Order of two Bloch levels at A in a tetragonal lattice with space group P4/nmm

A particle in the infinite continuum has H = −∇² + V, with

V = −0.5 C₁ + 0.3 C₂
C₁ = sin x sin z + sin y sin z
C₂ = sin x sin 2z + sin y sin 2z

The coordinates are the phases bᵢ·r of the cell's reciprocal basis, so ∇² = ∂x² + ∂y² + 1.5∂z², with energies in units of ħ²b₁²/2m. Reciprocal vectors G = (h, j, l) have integer entries, and |G|² = h² + j² + 1.5l².

At Bloch vector k = (1/2, 1/2, 1/2), sector A is even under (x, y, z) → (−x + π, y, z), and odd under (−y, x + π, −z). Sector B is even under (y, x, z) and (x + π, y + π, −z), and odd under (−y + π, −x + π, z). Bound their lowest levels, E_A and E_B, and Δ = E_B − E_A.

Bounds are rounded outwards (lower ones down, upper ones up), and each term in a sum's upper bound is rounded up. Percentages, and bounds on Δ for this V, come from the printed numbers.

Term by term V ≥ −(0.5×2 + 0.3×2) = −1.6, and subdividing the cell proves V ≥ v = −1.39.

Sector A has symmetrized waves of kinetic energy 0.875, 2.875, 2.875, …, of which four are needed.

function | kinetic energy t | mean square
f₁ = cos(x/2 + y/2) cos(z/2) + sin(x/2 − y/2) cos(z/2) | 0.875 | 1/2
f₂ = [sin(3x/2 + y/2) − cos(3x/2 − y/2) + sin(x/2 + 3y/2) + cos(x/2 − 3y/2)] sin(z/2) | 2.875 | 1
f₃ = [sin(3x/2 + y/2) − cos(3x/2 − y/2) + sin(x/2 + 3y/2) + cos(x/2 − 3y/2)] sin(3z/2) | 5.875 | 1
f₄ = [sin(3x/2 + y/2) − cos(3x/2 − y/2) + sin(x/2 + 3y/2) + cos(x/2 − 3y/2)] sin(5z/2) | 11.875 | 1

C₁f₁ = (1/4) f₂ + (1/4) f₃
C₂f₁ = (1/4) f₃ + (1/4) f₄
Vf₁ = −0.125 f₂ − 0.05 f₃ + 0.075 f₄

So f₁ has energy θ = 0.875, and squared couplings (after normalization) w₂ = 0.125²×2 = 0.03125, w₃ = 0.05²×2 = 0.005 and w₄ = 0.075²×2 = 0.01125. Orthogonal to f₁, H ≥ t + v ≥ 2.875 − 1.39 = 1.485. By the Schur complement, any E below 1.485 with Σ w/(t + v − E) ≤ θ − E is a lower bound. At E = 0.825 the sum is 0.03125/0.66 + 0.005/3.66 + 0.01125/9.66 ≤ 0.0474 + 0.0014 + 0.0012 = 0.0500, and θ − E = 0.05, so E_A ≥ 0.825. Temple's inequality, with variance Σw = 0.0475 and the second level at least 1.485, gives 0.875 − 0.0475/0.61 ≥ 0.797. V averages 0 in f₂, so f₁ + u f₂ has energy (0.875 − 0.5 u + 5.75 u²)/(1 + 2 u²), and u = 0.062 gives E_A ≤ 0.860.

Sector B starts at t = 0.875, 2.875, 2.875, …, of which four are needed.

function | t | mean square
g₁ = cos(x/2 + y/2) sin(z/2) | 0.875 | 1/4
g₂ = sin(3x/2 + y/2) cos(z/2) + sin(x/2 + 3y/2) cos(z/2) | 2.875 | 1/2
g₃ = sin(3x/2 + y/2) cos(3z/2) + sin(x/2 + 3y/2) cos(3z/2) | 5.875 | 1/2
g₄ = sin(3x/2 + y/2) cos(5z/2) + sin(x/2 + 3y/2) cos(5z/2) | 11.875 | 1/2

C₁g₁ = (1/4) g₂ − (1/4) g₃
C₂g₁ = (1/4) g₃ − (1/4) g₄
Vg₁ = −0.125 g₂ + 0.2 g₃ − 0.075 g₄

Here θ = 0.875, and w₂ = 0.125²×2 = 0.03125, w₃ = 0.2²×2 = 0.08 and w₄ = 0.075²×2 = 0.01125. E must stay below 2.875 − 1.39 = 1.485. At E = 0.805 the sum is 0.03125/0.68 + 0.08/3.68 + 0.01125/9.68 ≤ 0.0460 + 0.0218 + 0.0012 = 0.0690, and θ − E = 0.07, so E_B ≥ 0.805. Temple's inequality, with variance Σw = 0.1225, gives 0.875 − 0.1225/0.61 ≥ 0.674. V averages 0 in g₃, so g₁ + u g₃ has energy (0.875 + 0.8 u + 11.75 u²)/(1 + 2 u²), and u = −0.04 gives E_B ≤ 0.860.

So far −0.055 ≤ Δ ≤ 0.035, which leaves the order open. Now let P project on a sector's n functions of least kinetic energy, listed above or not. Ritz's upper bound ignores the rest. Schur's lower bound keeps the couplings to them, but lowers V to −1.39 among them. Aronszajn's lowers W = V + 1.39 ≥ 0 to WP(PWP)⁻¹PW, and also bounds the second level, which Temple's inequality needs.

sector | n | Ritz (upper) | Schur | Aronszajn | Temple | (upper − best lower)/splitting | time
A | 1 | 0.875 | 0.825 | 0.826 | 0.797 | 330% | 4 ms
A | 3 | 0.8595 | 0.8560 | 0.8561 | 0.8470 | 23% | 4 ms
A | 7 | 0.8581 | 0.8566 | 0.8566 | 0.8509 | 10% | 4 ms
A | 19 | 0.8568466 | 0.8568378 | 0.8568379 | 0.8567797 | 0.059% | 5 ms
A | 46 | 0.85683952 | 0.85683859 | 0.85683860 | 0.85682820 | 0.0062% | 9 ms
A | 105 | 0.85683866 | 0.85683865 | 0.85683865 | 0.85683864 | 6.7×10⁻⁵% | 23 ms
B | 1 | 0.875 | 0.806 | 0.809 | 0.674 | 444% | 4 ms
B | 3 | 0.860 | 0.836 | 0.836 | 0.802 | 161% | 4 ms
B | 7 | 0.8433 | 0.8417 | 0.8418 | 0.8362 | 10% | 4 ms
B | 19 | 0.842026 | 0.841968 | 0.841968 | 0.841620 | 0.39% | 5 ms
B | 46 | 0.8419779 | 0.8419733 | 0.8419733 | 0.8419268 | 0.031% | 9 ms
B | 105 | 0.84197361 | 0.84197360 | 0.84197360 | 0.84197358 | 6.7×10⁻⁵% | 25 ms

Hence −0.01486506 ≤ Δ ≤ −0.01486504, and B is lower. Among all the levels at this k (uncertified), E_A is shared by bands 5 and 6 and E_B is shared by bands 3 and 4.

First-order perturbation theory gives Δ = 0, missing the splitting. Second order gives 0.875 − 0.03125/2 − 0.005/5 − 0.01125/11 ≈ 0.857352 for A, which is provably too high, by about 3.5% of |Δ|. For B it gives 0.875 − 0.03125/2 − 0.08/5 − 0.01125/11 ≈ 0.842352, which is provably too high, by about 2.5% of |Δ|.

With λV in place of V, the two unrounded second-order sums predict Δ ≈ −0.015 λ².

λ | predicted | certified Δ
−1 | −0.0150 | [−0.0149, −0.0148]
0.25 | −0.000938 | [−0.000938, −0.000937]
0.5 | −0.00375 | [−0.00375, −0.00374]
1 | −0.0150 | [−0.0149, −0.0148]
2 | −0.0600 | [−0.0573, −0.0572]
4 | −0.240 | [−0.163, −0.162]